Moment bounds for a triangle of two-orbital ions with seven electrons

The cluster has six orbitals and seven electrons, with model parameters in eV:
- ions A and C: orbitals a and b at ε = 0, with b raised by 0.5; U = 5, J = 0.8
- ion B: orbitals a and b at ε = 0, with b raised by 0.5; U = 5, J = 0.8
Each atom has Σ εᵢnᵢ + U Σ nᵢ↑nᵢ↓, plus Kanamori's (U − 5J/2)nᵢnⱼ − 2J Sᵢ·Sⱼ + J(c†ᵢ↑c†ᵢ↓cⱼ↓cⱼ↑ + h.c.) for each pair of its orbitals. The hopping −t Σσ (c†ᵢσ cⱼσ + h.c.) has t = 0.8 for A(a)–B(a), B(a)–C(a) and A(a)–C(a); t = 0.4 for A(b)–B(b), B(b)–C(b) and A(b)–C(b).

E(S) is this finite model's lowest energy with total spin S, measured from 17.7 eV, the rounded minimum without hopping. Do high-degree operators on single atoms or bilinears between atoms give the better lower bound?

Bounds are rounded outwards (lower ones down, upper ones up, after a tiny safety margin that can shift even round values). Gaps and percentages come from the printed numbers.

Writing n(s) for n electrons with spin s, the interacting atoms have these lowest energies at and near their fillings:
- A, B and C: 1(1/2) at 0; 2(0) at 4.557; 2(1) at 3.1; 3(1/2) at 11.5; 4(0) at 23

Without hopping, a lowest state has 2(1) on A, 2(1) on B and 3(1/2) on C, at 3.1 + 3.1 + 11.5. With it, numerical eigenvectors give E(1/2) ≤ −1.3183, E(3/2) ≤ −1.5668 and E(5/2) ≤ −1.5999. For certified lower bounds we minimize ⟨H⟩ over symmetric moments that make ⟨X†Y⟩ positive semidefinite for X and Y in one list for the whole cluster, in a state annihilated by Σnᵢ − 7, by the total Sᶻ − S and S⁺, and by operators that lead to an impossible sector. The list always has 1, c, c† and the bilinears within each atom.

One route adds the bilinears between atoms, which gives the D, Q and G conditions. The other makes each interacting atom's density matrix positive, and adds the spin-½ parts of its cubic operators c†cc and quintic ones c†c†ccc, with adjoints, in which just one orbital, a hopping one, appears an odd number of times. For example, with A's orbitals numbered in order, the commutator of c₁↑ with that atom's energy is 5n₁↓c₁↑ + 2.6n₂↑c₁↑ + 3.4n₂↓c₁↑ − 0.8S⁻₂c₁↓ + 0.8c†₁↓c₂↓c₂↑. Spin dressing adds Sᶻc↑ + S⁻c↓, with an ion's spin and another atom's hopping electron.

constraints | moments for each S | seconds | E(1/2) ≥ | E(3/2) ≥ | E(5/2) ≥ | gap/|E(3/2)|
atomic density matrices | 51, 51, 51 | 0.2 | −2.801 | −2.801 | −1.6001 | 79%
those + cubic | 107, 107, 107 | 0.6 | −2.311 | −2.050 | −1.6001 | 31%
those + cubic + quintic | 227, 227, 227 | 0.9 | −2.232 | −1.996 | −1.6001 | 27%
DQG | 108, 108, 108 | 0.4 | −2.052 | −1.774 | −1.6001 | 13%
DQG + atomic density matrices | 113, 113, 113 | 0.5 | −1.762 | −1.6470 | −1.6001 | 5.1%
both routes | 273, 273, 273 | 1.4 | −1.744 | −1.6255 | −1.6001 | 3.7%
both + spin dressing | 343, 343, 343 | 2.3 | −1.665 | −1.6123 | −1.6001 | 2.9%

For the quartet, which hopping takes down to −1.57 eV, the atomic route leaves 2.1 times the gap that DQG does. The trial states put the quartet 33.1 meV above the sextet, but the best bracket on E(3/2) is 45.5 meV wide, so the table doesn't prove that order. These are some uncertified optimal moments for S = 3/2, each rounded on its own, where a hop is Σσ (c†c + h.c.).

mean of | first row | with cubic | DQG | last row | trial state, symmetrized
electrons in A(a) | 1.333 | 1.287 | 1.253 | 1.318 | 1.333
electrons in A(b) | 1.000 | 1.047 | 1.080 | 1.015 | 1.000
spin squared on A | 1.583 | 1.542 | 1.502 | 1.486 | 1.504
hop A(a)–B(a) | 0.667 | 0.710 | 0.538 | 0.628 | 0.621
hop A(b)–B(b) | 1.000 | 0.450 | 0.355 | 0.366 | 0.309
spin product of A and B | −0.167 | −0.146 | −0.126 | −0.118 | −0.127

Scaling every hopping changes the comparison as follows, leaving out S = 5/2 (within 1 meV throughout).

S | factor | E(S) ≤ | with cubic | gap | DQG | gap
1/2 | 0.25 | −0.2390 | −0.445 | 86% | −0.840 | 251%
1/2 | 0.5 | −0.5466 | −1.033 | 89% | −1.187 | 117%
1/2 | 2 | −3.2753 | −5.031 | 54% | −4.159 | 27%
1/2 | 4 | −8.7749 | −11.003 | 25% | −9.522 | 8.5%
3/2 | 0.25 | −0.3271 | −0.435 | 33% | −0.768 | 135%
3/2 | 0.5 | −0.7021 | −0.950 | 35% | −1.023 | 46%
3/2 | 2 | −3.6282 | −4.372 | 21% | −3.781 | 4.2%
3/2 | 4 | −9.2467 | −9.891 | 7.0% | −9.3107 | 0.69%